The Neumann gap of a polyomino of 20 squares

· · A B · ·
· C D E F G
· H I J K L
M N O P Q ·
R · S T · ·

With ∂ψ/∂n = 0 on the boundary of these 20 unit squares, the continuum −∇² has λ₁ = 0. Bound λ₂. Where does the comparison with a graph lose?

Bounds are rounded outwards (lower ones down, upper ones up). Widths come from the printed bounds.

Let m be the mean of ψ on a square. Over adjacent pairs, Σ(m − m′)² ≤ ∫|∇ψ|², and the variance within the squares is at most ∫|∇ψ|²/π². Adding the variances between and within them gives 1/λ₂ ≤ 1/a + 1/π², where a is the gap of the squares' graph Laplacian.

Dropping BE, CH, EJ, FK, GL, NO, OP, PQ and ST leaves a tree. Join every pair of squares by its path. By Cauchy–Schwarz, 20/a is at most the largest total length of the paths through one link.

link | smaller side | sizes | each side's summed distances to it | total length
DI | ABCDEFG | 7, 13 | 10, 27 | 7×13 + 13×10 + 7×27 = 410
IJ | JKLPQT | 6, 14 | 8, 30 | 6×14 + 14×8 + 6×30 = 376
HI | HMNR | 4, 16 | 6, 34 | 4×16 + 16×6 + 4×34 = 296
HN | MNR | 3, 17 | 3, 50 | 3×17 + 17×3 + 3×50 = 252
DE | EFG | 3, 17 | 3, 44 | 3×17 + 17×3 + 3×44 = 234
JK | KLQ | 3, 17 | 2, 47 | 3×17 + 17×2 + 3×47 = 226
MN | MR | 2, 18 | 1, 67 | 2×18 + 18×1 + 2×67 = 188
EF | FG | 2, 18 | 1, 61 | 2×18 + 18×1 + 2×61 = 176
JP | PT | 2, 18 | 1, 49 | 2×18 + 18×1 + 2×49 = 152
AD | AB | 2, 18 | 1, 47 | 2×18 + 18×1 + 2×47 = 148
IO | OS | 2, 18 | 1, 41 | 2×18 + 18×1 + 2×41 = 136
MR | R | 1, 19 | 0, 85 | 19 + 85 = 104
FG | G | 1, 19 | 0, 79 | 19 + 79 = 98
PT | T | 1, 19 | 0, 67 | 19 + 67 = 86
AB | B | 1, 19 | 0, 65 | 19 + 65 = 84
KL | L | 1, 19 | 0, 65 | 19 + 65 = 84
KQ | Q | 1, 19 | 0, 65 | 19 + 65 = 84
OS | S | 1, 19 | 0, 59 | 19 + 59 = 78
CD | C | 1, 19 | 0, 49 | 19 + 49 = 68

So a ≥ 2/41 and λ₂ ≥ 0.0485. The full Laplacian has the diagonal (2, 2, 2, 4, 4, 3, 2, 3, 4, 4, 4, 2, 2, 3, 4, 4, 2, 1, 2, 2). With 0.231 taken off it, the pivots are 1.77, 1.20, 1.77, 2.37, 2.03, 2.28, 1.33, 1.99, 2.15, 2.00, 2.06, −0.197, 1.77, 2.91, 4.96, 4.52, 2.00, 0.0063, 0.640, 0.780. Only L's is negative, so a > 0.231 and λ₂ ≥ 0.225. From above, try a bilinear ψ with these corner values:

  ·   ·  −4  −5  −6   ·   ·
  ·   2  −1  −4  −7 −11 −13
  ·   4   2  −2  −7 −11 −12
 20  13   6   0  −5  −9 −12
 22  19   6   1  −3  −6   ·
 23  24   3   2   0   ·   ·

Summed from A to T, ∫|∇ψ|² = (52 + 28 + 76 + 112 + 106 + 96 + 16 + 400 + 208 + 174 + 120 + 34 + 262 + 690 + 184 + 136 + 112 + 76 + 76 + 82)/6 = 1520/3, ∫ψ² = (466 + 1102 + 148 + 112 + 952 + 2964 + 4978 + 1600 + 184 + 528 + 2364 + 4372 + 12448 + 4692 + 472 + 178 + 1246 + 17458 + 358 + 40)/36 = 28331/18 and ∫ψ = 5/4. Without its mean, ψ gives λ₂ ≤ 0.322. On triangles of diameter h, Crouzeix–Raviart elements with Liu's correction, and conforming linear ones, give these lower and upper bounds:

h | edges | lower | upper | width/upper | time
1 | 132 | 0.256 | 0.324 | 21% | 10 ms
1/2 | 504 | 0.274 | 0.301 | 9.0% | 20 ms
1/4 | 1968 | 0.2819 | 0.2919 | 3.4% | 50 ms
1/8 | 7776 | 0.2848 | 0.2888 | 1.4% | 0.3 s (also bounding λ₃ to λ₆)

Test each step on an accurate normalized trial state, of energy 0.2868 (uncertified). Its Σ(m − m′)² is 0.234, which is 82% of that energy. Its means carry 97.8% of the norm, and their Rayleigh quotient on the graph is 0.239, against a ≈ 0.232. The largest jumps in m are 0.21 at MN, 0.18 at NO, 0.12 at HN and 0.12 at OP.